Adsorbed layer on the triangular lattice, with V₁, V₃ and Y

The infinite triangular lattice consists of the integer points (x, y), with metric R² = x² + xy + y². Each site has an occupation n = 0 or 1, and H = Σ V nᵢnⱼ + Σ Y nᵢnⱼnₖnₗ, counting each pair once, with couplings labelled by symmetry class. The particles model adatoms on the fcc hollow sites of a (111) face, ignoring any lower symmetry of the substrate. Y acts on every image of the rhombus (0,0), (1,0), (0,1), (1,1) (3 per site).

class | R² | example | pairs per site
1 | 1 | (0,0) to (1,0) | 3
3 | 4 | (0,0) to (2,0) | 3

Bound the least energy per site E₀ at each coverage θ from 0 to 1, for (V₁, V₃, Y) = (5, 2, −1), (8, −1, 1), (8, −1, −1), (12, −5, 2), (6, −1, −1), (6, 1, 1) and (12, 1, 2).

With spatial averages θ = ⟨n⟩, P = ⟨nᵢnⱼ⟩ and U = ⟨nᵢnⱼnₖnₗ⟩, the energy per site is E = 3V₁P₁ + 3V₃P₃ + 3YU. An inequality that holds in every state of a small cluster can be averaged over all the cluster's symmetry images. That makes it a linear constraint on these moments in any configuration, periodic or not. Below, a, b, c, … are the values on a cluster's sites, in order, and brackets give the classes of their pairs. Coexisting domains of two structures attain the chord between their points (θ, E). Kanamori's method proves a chord to be E₀ by writing E minus the chord as a sum of nonnegative terms.

For (5, 2, −1), E = 15P₁ + 6P₃ − 3U. A search of periodic cells suggests these structures, with moments (θ, P₁, P₃, U):
I: the empty lattice; (0, 0, 0, 0); E = 0
II: particles only where x − y ≡ 0 mod 3 (3-site √3×√3 cell); (1/3, 0, 0, 0); E = 0
III: vacancies only where x − y ≡ 0 mod 3 (3-site √3×√3 cell); (2/3, 1/3, 1/3, 0); E = 7
IV: the full lattice; (1, 1, 1, 1); E = 18

On the rhombus a (0,0), b (1,0), c (0,1), d (1,1), add these lines, whose means follow the arrows:
  ab + ac + bd + cd → 4P₁
  −4abcd → −4U
Over 2⁴ states the least sum is 0, so L₁ = P₁ − U ≥ 0.
Chord I–II is exact, as E = 3L₁ + 12P₁ + 6P₃ ≥ 0.
On the equilateral triangle a (0,0), b (2,0), c (0,2) [all pairs in class 3], the integer N = a+b+c has ⟨N⟩ = 3θ and ⟨N²⟩ = 3θ + 6P₃, so (N−1)(N−2) ≥ 0 gives L₂ = 1 − 3θ + 3P₃ ≥ 0.
On the rhombus a (0,0), b (1,0), c (0,1), d (1,1) [ab, ac, bc, bd, cd in class 1; abcd in U], ⟨(1−b)(1−c)(1−d) + abc(1−d) + bcd(1−a) + (1−a)(1−b)(1−c)⟩ = 2 − 6θ + 6P₁ − 2U, so L₃ = 1 − 3θ + 3P₁ − U ≥ 0.
Chord II–III is exact, as E − (21θ − 7) = 2L₂ + 5L₃ + 2U ≥ 0.
On (0,0), (2,0) [in class 3], L₄ = ⟨(1−a)(1−b)⟩ = 1 − 2θ + P₃ ≥ 0.
On (0,0), (1,0) [in class 1], L₅ = ⟨(1−a)(1−b)⟩ = 1 − 2θ + P₁ ≥ 0.
Chord III–IV is exact, as E − (33θ − 15) = 3L₃ + 6L₄ + 6L₅ ≥ 0.

So at chemical potential μ the ground state has θ = 1/3 for 0 < μ < 21 and θ = 2/3 for 21 < μ < 33. A linear program at fixed θ also bounds E₀, starting from the range that the one-site moment leaves each term alone (Fréchet's inequalities). The table gives its bound at the θ of II and III as larger clusters are admitted, and the worst gap there, relative to the 62/27 by which II beats a random arrangement with the same θ, which has E = 62/27.

θ | 1/3 | 2/3 | gap
each term alone (Fréchet) | −1 | 5 | 87%
plus L on ≤ 3 sites | −1 | 5 | 87%
plus L on ≤ 4 sites | 0 | 7 | 0

For (8, −1, 1), E = 24P₁ − 3P₃ + 3U. The candidates are:
I: θ = 0, E = 0
V: particles only at (0,0), with periods (2,0), (0,2) (4-site 2×2 cell); (1/4, 0, 1/4, 0); E = −3/4
II: θ = 1/3, E = 0
VI: particles only where y ≡ 0 mod 2 (2-site cell); (1/2, 1/6, 1/2, 0); E = 5/2
III: θ = 2/3, E = 7
VII: vacancies only at (0,0), with periods (2,0), (0,2) (4-site 2×2 cell); (3/4, 1/2, 3/4, 0); E = 39/4
IV: θ = 1, E = 24

On the sites of L₄, L₆ = ⟨b(1−a)⟩ = θ − P₃ ≥ 0.
Chord I–V is exact, as E + 3θ = 3L₆ + 24P₁ + 3U ≥ 0.
On a (0,0), b (1,0), c (2,0), d (0,1), e (1,1), add:
  −2(b + d + e) → −6θ
  2(ad + bd + be + ce + de) + ab + bc → 12P₁
  −2ac → −2P₃
  −3(abde + bcde) → −6U
Over 2⁵ states the least sum is −2, so L₇ = 1 − 3θ + 6P₁ − P₃ − 3U ≥ 0.
Chord V–II is exact, as E − (9θ − 3) = 3L₇ + 6P₁ + 12U ≥ 0.
Chord II–VI is exact, as E − (15θ − 5) = 2L₃ + 3L₇ + 14U ≥ 0.
On the sites of L₇, add:
  −(a + c) − 4(b + d + e) → −14θ
  2(ad + bd + be + ce + de) + ab + bc → 12P₁
  −2ac → −2P₃
  −(abde + bcde) → −2U
Over 2⁵ states the least sum is −6, so L₈ = 3 − 7θ + 6P₁ − P₃ − U ≥ 0.
Chord VI–III is exact, as E − (27θ − 11) = 2L₃ + 3L₈ + 8U ≥ 0.
Chord III–VII is exact, as E − (33θ − 15) = 6L₅ + 3L₈ + 6U ≥ 0.
On the sites of L₁, add:
  2(a + b + c + d) → 8θ
  −3(ab + ac + bd + cd) → −12P₁
  4abcd → 4U
Over 2⁴ states the least sum is 0, so L₉ = 2θ − 3P₁ + U ≥ 0.
Chord VII–IV is exact, as E − (57θ − 33) = 33L₅ + 3L₆ + 3L₉ ≥ 0.
So θ = 1/4 for −3 < μ < 9, θ = 1/3 for 9 < μ < 15, θ = 1/2 for 15 < μ < 27, θ = 2/3 for 27 < μ < 33 and θ = 3/4 for 33 < μ < 57.

For (8, −1, −1), E = 24P₁ − 3P₃ − 3U. The candidates are:
I: θ = 0, E = 0
V: θ = 1/4, E = −3/4
II: θ = 1/3, E = 0
VI: θ = 1/2, E = 5/2
III: θ = 2/3, E = 7
IV: θ = 1, E = 18

Chord I–V is exact, as E + 3θ = 3L₁ + 3L₆ + 21P₁ ≥ 0.
Chord V–II is exact, as E − (9θ − 3) = 3L₇ + 6P₁ + 6U ≥ 0.
Chord II–VI is exact, as E − (15θ − 5) = 2L₃ + 3L₇ + 8U ≥ 0.
Chord VI–III is exact, as E − (27θ − 11) = 2L₃ + 3L₈ + 2U ≥ 0.
Chord III–IV is exact, as E − (33θ − 15) = 6L₅ + 3L₈ ≥ 0.
So θ = 1/4 for −3 < μ < 9, θ = 1/3 for 9 < μ < 15, θ = 1/2 for 15 < μ < 27 and θ = 2/3 for 27 < μ < 33. At θ = 1/2 the linear program's bound, with Fréchet's inequalities always kept, drops from 5/2 to 13/6 without L₃. No other single L matters there.

For (12, −5, 2), E = 36P₁ − 15P₃ + 6U. The candidates are:
I: θ = 0, E = 0
V: θ = 1/4, E = −15/4
VI: θ = 1/2, E = −3/2
VII: θ = 3/4, E = 27/4
IV: θ = 1, E = 27

Chord I–V is exact, as E + 15θ = 15L₆ + 36P₁ + 6U ≥ 0.
Chord V–VI is exact, as E − (9θ − 6) = 9L₆ + 6L₇ + 24U ≥ 0.
Chord VI–VII is exact, as E − (33θ − 18) = 9L₆ + 6L₈ + 12U ≥ 0.
Chord VII–IV is exact, as E − (81θ − 54) = 54L₅ + 15L₆ + 6L₉ ≥ 0.
So θ = 1/4 for −15 < μ < 9, θ = 1/2 for 9 < μ < 33 and θ = 3/4 for 33 < μ < 81.

For (6, −1, −1), E = 18P₁ − 3P₃ − 3U. The candidates are:
I: θ = 0, E = 0
V: θ = 1/4, E = −3/4
VI: θ = 1/2, E = 3/2
IV: θ = 1, E = 12

Chord I–V is exact, as E + 3θ = 3L₁ + 3L₆ + 15P₁ ≥ 0.
Chord V–VI is exact, as E − (9θ − 3) = 3L₇ + 6U ≥ 0.
Chord VI–IV is exact, as E − (21θ − 9) = 3L₈ ≥ 0.
So θ = 1/4 for −3 < μ < 9 and θ = 1/2 for 9 < μ < 21.

For (6, 1, 1), E = 18P₁ + 3P₃ + 3U. The candidates are:
I: θ = 0, E = 0
II: θ = 1/3, E = 0
III: θ = 2/3, E = 7
VIII: vacancies only where x − y ≡ 0 mod 5 (5-site cell); (4/5, 3/5, 3/5, 4/15); E = 67/5
IX: vacancies only where 2x − y ≡ 0 mod 7 (7-site √7×√7 cell); (6/7, 5/7, 5/7, 3/7); E = 114/7
IV: θ = 1, E = 24

Chord I–II is exact, as E = 18P₁ + 3P₃ + 3U ≥ 0.
Chord II–III is exact, as E − (21θ − 7) = L₂ + 6L₃ + 9U ≥ 0.
On a (0,0), b (1,0), c (2,0), d (0,1), e (1,1), f (0,2), add:
  2(b + d + e) − 6(a + c + f) → −12θ
  −4(bd + be + de) → −12P₁
  3(ac + af + cf) → 9P₃
  3(abde + bcde + bdef) → 9U
Over 2⁶ states the least sum is −9, so L₁₀ = 3 − 4θ − 4P₁ + 3P₃ + 3U ≥ 0.
Chord III–VIII is exact, as E − (48θ − 25) = 22L₅ + L₁₀ ≥ 0.
On the centred hexagon a (1,0), b (2,0), c (0,1), d (1,1), e (2,1), f (0,2), g (1,2), add:
  9d + a + b + c + e + f + g → 15θ
  −3(ab + ac + be + cf + eg + fg) − 4(ad + bd + cd + de + df + dg) → −42P₁
  3(ag + bf + ce) → 9P₃
  3(abcd + abde + acdf + bdeg + cdfg + defg) → 18U
Over 2⁷ states the least sum is −3, so L₁₁ = 1 + 5θ − 14P₁ + 3P₃ + 6U ≥ 0.
Chord VIII–IX is exact, as E − ((101/2)θ − 27) = (3/2)L₄ + 25L₅ + (1/2)L₁₁ ≥ 0.
Chord IX–IV is exact, as E − (54θ − 30) = 3L₄ + 27L₅ + 3L₉ ≥ 0.
So θ = 1/3 for 0 < μ < 21, θ = 2/3 for 21 < μ < 48, θ = 4/5 for 48 < μ < 101/2 and θ = 6/7 for 101/2 < μ < 54.

For (12, 1, 2), E = 36P₁ + 3P₃ + 6U. The candidates are:
I: θ = 0, E = 0
II: θ = 1/3, E = 0
III: θ = 2/3, E = 13
VII: θ = 3/4, E = 81/4
IX: θ = 6/7, E = 213/7
IV: θ = 1, E = 45

Chord I–II is exact, as E = 36P₁ + 3P₃ + 6U ≥ 0.
Chord II–III is exact, as E − (39θ − 13) = L₂ + 12L₃ + 18U ≥ 0.
On the sites of L₇, add:
  b − (a + c) → −θ
  −(bd + be) → −2P₁
  ac → P₃
  abde + bcde → 2U
Over 2⁵ states the least sum is −1, so L₁₂ = 1 − θ − 2P₁ + P₃ + 2U ≥ 0.
Chord III–VII is exact, as E − (87θ − 45) = 42L₅ + 3L₁₂ ≥ 0.
Chord VII–IX is exact, as E − (95θ − 51) = 50L₅ + L₁₁ ≥ 0.
Chord IX–IV is exact, as E − (102θ − 57) = 3L₄ + 54L₅ + 6L₉ ≥ 0.
So θ = 1/3 for 0 < μ < 39, θ = 2/3 for 39 < μ < 87, θ = 3/4 for 87 < μ < 95 and θ = 6/7 for 95 < μ < 102.

The searches whose results were kept took 1 s.